9 repelling beads joined by 15 springs

Classical beads a to i move in three dimensions. Each of the springs ab, af, bc, bf, bi, cd, ce, ci, de, ef, eg, fg, gh, gi, hi has the energy r²/2, and each of the 36 pairs of beads adds 1/r, r being their distance. Springs can cross. Enclose the lowest energy E₀.

Bounds are rounded outwards (lower ones down, upper ones up), the best c down, and energies in other dimensions up. Gaps come from the printed bounds.

For any w > 0, 1/r ≥ m(w) − wr²/2 with m = (3/2)w^(1/3), and equality at w = 1/r³. Giving each pair a weight w leaves Σ m(w) plus a quadratic form in the positions, with the matrix Ω = L − L(w), where L is the springs' graph Laplacian and L(w) that of the weights. So Ω ⪰ 0 proves E₀ ≥ Σ m(w).

Equal weights. The degrees are 2, 4, 4, 2, 4, 4, 4, 2, 4, and det(λ − L) = λ(λ − 3)²(λ − 6)²(λ² − 6λ + 6)². Its lowest nonzero root, 1.2679, must cover the eigenvalue 9w of L(w), so w = 0.1408 (rounded down) and E₀ ≥ 28.09.

Paths. There are 15, 18, 3 pairs at graph distances D = 1, 2, 3. Try w = c/D³. By Cauchy–Schwarz a pair's r² is at most D times the sum of r² along a shortest path, so it loads each spring there by c/D², shared equally among such paths. The loads, divided by c, are
bc bi ci ef eg fg: 1 + 3/4 + (1/2)/9 = 1.8056
ab af cd de gh hi: 1 + 2/4 + 1/9 = 1.6111
bf ce gi: 1 + 2/4 = 1.5
Loads up to 1 keep Ω ⪰ 0, so c ≈ 0.5538. The unrounded c gives m ≈ 1.2318, 0.6159, 0.4106 and E₀ ≥ 30.79. Testing Ω directly allows c = 0.6242, for 32.04.

Free weights. E is convex in the Gram matrix of the beads, so its minimum in 8 dimensions is easy to find, and its unrounded distances give the best w, here rounded down.
pairs | D | r | w | m
ab af cd de gh hi | 1 | 1.194 | 0.587 | 1.2559
bc bi ci ef eg fg | 1 | 1.277 | 0.48 | 1.1745
bf ce gi | 1 | 1.117 | 0.716 | 1.3419
ac ae ag ai bd bh ch df dg di eh fh | 2 | 2.322 | 0.0799 | 0.6461
be bg cf cg ei fi | 2 | 1.697 | 0.204 | 0.8830
ad ah dh | 3 | 3.105 | 0.0334 | 0.4831
Ω has the diagonal 0.44, 1.169, 1.169, 0.44, 1.169, 1.169, 1.169, 0.44, 1.169, and exact elimination finds only the positive pivots 0.440, 0.781, 0.901, 0.281, 0.09, 0.02, 0.01, 0.006. So E₀ ≥ 33.108. Weights of 14 digits (<0.01 s) give 33.121252, and with the best of 150 descents in 3D,
33.121252 ≤ E₀ ≤ 33.121253.

Relative to the upper bound, the gap is 15% with equal weights, 7.0% with paths, 3.3% with the best c and under 0.0001% with free weights. The relaxed optimum spans 3 dimensions (numerically), with Σx² = 6.45, 6.45, 1.87 along its principal axes. The best energies found in 1D (42.9035) and in 2D (34.6571) obey the same bound.